The minimal polynomial of six Majorana fermions with five couplings

The γᵢ are Hermitian, with γᵢγⱼ + γⱼγᵢ = 2δᵢⱼ, and act on 8 states, of both fermion parities. A string is a Hermitian product such as iγ₁γ₂, and squares to 1. Without writing a matrix, find the lowest eigenvalue E₀ of
  (a) H = iγ₁γ₆ + iγ₃γ₆ + γ₁γ₂γ₃γ₅ − γ₂γ₃γ₄γ₆ − γ₂γ₃γ₅γ₆
  (b) H = iγ₁γ₆ + iγ₃γ₆ − γ₁γ₂γ₃γ₅ − γ₂γ₃γ₄γ₆ + 3γ₂γ₃γ₅γ₆
  (c) H = −3iγ₁γ₆ − 2iγ₃γ₆ − 3γ₁γ₂γ₃γ₅ − 2γ₂γ₃γ₄γ₆ + 3γ₂γ₃γ₅γ₆

Bounds are rounded outwards (lower ones down, upper ones up). Percentages come from the rounded numbers as printed, and are rounded up.

(a) In H², only commuting pairs leave cross terms:
  2(iγ₃γ₆)(−γ₂γ₃γ₄γ₆) = −2iγ₂γ₄
  2(iγ₃γ₆)(−γ₂γ₃γ₅γ₆) = −2iγ₂γ₅
  2(γ₁γ₂γ₃γ₅)(−γ₂γ₃γ₄γ₆) = −2γ₁γ₄γ₅γ₆
Multiplying on,
  H² = 5 − 2iγ₂γ₄ − 2iγ₂γ₅ − 2γ₁γ₄γ₅γ₆
  H³ = 5iγ₁γ₆ + 9iγ₃γ₆ + 7γ₁γ₂γ₃γ₅ − 9γ₂γ₃γ₄γ₆ − 7γ₂γ₃γ₅γ₆ + 2γ₁γ₂γ₄γ₆ + 2γ₁γ₂γ₅γ₆ − 2iγ₁γ₃ + 2iγ₄γ₅ − 2γ₁γ₂γ₃γ₄
  H⁴ = 37 − 20iγ₂γ₄ − 20iγ₂γ₅ − 20γ₁γ₄γ₅γ₆

Try H⁴ = a + bH + cH² + dH³. Four of the coefficients require
  iγ₂γ₄: −2c = −20
  γ₁γ₂γ₄γ₆: 2d = 0
  constant: a + 5c = 37
  iγ₁γ₆: b + 5d = 0
The only solution is a = −13, b = 0, c = 10, d = 0, and it fits every string. No lower degree works, so the eigenvalues are exactly the roots of x⁴ − 10x² + 13. The largest x² is 5 + 2√3 ≈ 8.4641, so E₀ = −√(5 + 2√3).

For comparison, start from the uniform mixture with iγ₂γ₅ = iγ₃γ₆ = −1. With c = cos θ and s = sin θ, U = exp(iθG/2) has U†PU = cP + i·sPG if P anticommutes with G. Apply U in turn for
  G = iγ₄γ₅, c₁ = 21/29, s₁ = −20/29
  G = γ₁γ₂γ₅γ₆, c₂ = 15/17, s₂ = −8/17
  G = iγ₁γ₃, c₃ = 12/13, s₃ = −5/13
Only products of the fixed strings have nonzero means in the starting state, so ⟨iγ₁γ₆⟩ = c₂s₃ = −75/221, ⟨iγ₃γ₆⟩ = −c₂c₃ = −180/221, ⟨γ₁γ₂γ₃γ₅⟩ = s₂ = −8/17, ⟨γ₂γ₃γ₄γ₆⟩ = −s₁c₃ = 240/377, ⟨γ₂γ₃γ₅γ₆⟩ = c₁c₂c₃ = 3780/6409. This gives ⟨H⟩ = −75/221 − 180/221 − 8/17 − 240/377 − 3780/6409 ≤ −2.8508. So −2.9094 ≤ E₀ ≤ −2.9093, and that state misses at most 2.1% of E₀.

(b) The cross terms are
  2(iγ₃γ₆)(−γ₂γ₃γ₄γ₆) = −2iγ₂γ₄
  2(iγ₃γ₆)(3γ₂γ₃γ₅γ₆) = 6iγ₂γ₅
  2(−γ₁γ₂γ₃γ₅)(−γ₂γ₃γ₄γ₆) = 2γ₁γ₄γ₅γ₆
Multiplying on,
  H² = 13 − 2iγ₂γ₄ + 6iγ₂γ₅ + 2γ₁γ₄γ₅γ₆
  H³ = 13iγ₁γ₆ + 33iγ₃γ₆ − 15γ₁γ₂γ₃γ₅ − 17γ₂γ₃γ₄γ₆ + 45γ₂γ₃γ₅γ₆ + 2γ₁γ₂γ₄γ₆ − 6γ₁γ₂γ₅γ₆ − 6iγ₁γ₃ − 2iγ₄γ₅ − 6γ₁γ₂γ₃γ₄
  H⁴ = 213 − 52iγ₂γ₄ + 156iγ₂γ₅ + 52γ₁γ₄γ₅γ₆

Try H⁴ = a + bH + cH² + dH³. Four of the coefficients require
  iγ₂γ₄: −2c = −52
  γ₁γ₂γ₄γ₆: 2d = 0
  constant: a + 13c = 213
  iγ₁γ₆: b + 13d = 0
The only solution is a = −125, b = 0, c = 26, d = 0, which fits every string and gives x⁴ − 26x² + 125. The largest x² is 13 + 2√11 ≈ 19.6332, so E₀ = −√(13 + 2√11).

For comparison, start from the uniform mixture with iγ₂γ₅ = 1, iγ₃γ₆ = −1. Apply U in turn for
  G = iγ₄γ₅, c₁ = 24/25, s₁ = 7/25
  G = γ₁γ₂γ₅γ₆, c₂ = 24/25, s₂ = 7/25
  G = iγ₁γ₃, c₃ = 40/41, s₃ = −9/41
Then ⟨iγ₁γ₆⟩ = c₂s₃ = −216/1025, ⟨iγ₃γ₆⟩ = −c₂c₃ = −192/205, ⟨γ₁γ₂γ₃γ₅⟩ = s₂ = 7/25, ⟨γ₂γ₃γ₄γ₆⟩ = s₁c₃ = 56/205, ⟨γ₂γ₃γ₅γ₆⟩ = −c₁c₂c₃ = −4608/5125. This gives ⟨H⟩ = −216/1025 − 192/205 − 7/25 − 56/205 + 3·(−4608/5125) ≤ −4.3978. So −4.431 ≤ E₀ ≤ −4.4309, and that state misses at most 0.75% of E₀.

(c) The cross terms are
  2(−2iγ₃γ₆)(−2γ₂γ₃γ₄γ₆) = 8iγ₂γ₄
  2(−2iγ₃γ₆)(3γ₂γ₃γ₅γ₆) = −12iγ₂γ₅
  2(−3γ₁γ₂γ₃γ₅)(−2γ₂γ₃γ₄γ₆) = 12γ₁γ₄γ₅γ₆
Multiplying on,
  H² = 35 + 8iγ₂γ₄ − 12iγ₂γ₅ + 12γ₁γ₄γ₅γ₆
  H³ = −105iγ₁γ₆ − 122iγ₃γ₆ − 129γ₁γ₂γ₃γ₅ − 122γ₂γ₃γ₄γ₆ + 129γ₂γ₃γ₅γ₆ + 24γ₁γ₂γ₄γ₆ − 36γ₁γ₂γ₅γ₆ + 36iγ₁γ₃ + 36iγ₄γ₅ − 36γ₁γ₂γ₃γ₄
  H⁴ = 1577 + 560iγ₂γ₄ − 840iγ₂γ₅ + 840γ₁γ₄γ₅γ₆

Try H⁴ = a + bH + cH² + dH³. Four of the coefficients require
  iγ₂γ₄: 8c = 560
  γ₁γ₂γ₄γ₆: 24d = 0
  constant: a + 35c = 1577
  iγ₁γ₆: −3b − 105d = 0
The only solution is a = −873, b = 0, c = 70, d = 0, which fits every string and gives x⁴ − 70x² + 873. The largest x² is 35 + 4√22 ≈ 53.7617, so E₀ = −√(35 + 4√22).

For comparison, start from the uniform mixture with iγ₂γ₅ = −1, iγ₃γ₆ = 1. Apply U in turn for
  G = iγ₁γ₃, c₁ = 15/17, s₁ = −8/17
  G = iγ₁γ₆, c₂ = 15/17, s₂ = −8/17
  G = iγ₄γ₅, c₃ = 12/13, s₃ = 5/13
Then ⟨iγ₁γ₆⟩ = −s₁ = 8/17, ⟨iγ₃γ₆⟩ = c₁c₂ = 225/289, ⟨γ₁γ₂γ₃γ₅⟩ = −c₁s₂c₃ = 1440/3757, ⟨γ₂γ₃γ₄γ₆⟩ = c₁c₂s₃ = 1125/3757, ⟨γ₂γ₃γ₅γ₆⟩ = −c₁c₂c₃ = −2700/3757. This gives ⟨H⟩ = −3·(8/17) − 2·(225/289) − 3·(1440/3757) − 2·(1125/3757) + 3·(−2700/3757) ≤ −6.8735. So −7.3323 ≤ E₀ ≤ −7.3322, and that state misses at most 6.3% of E₀.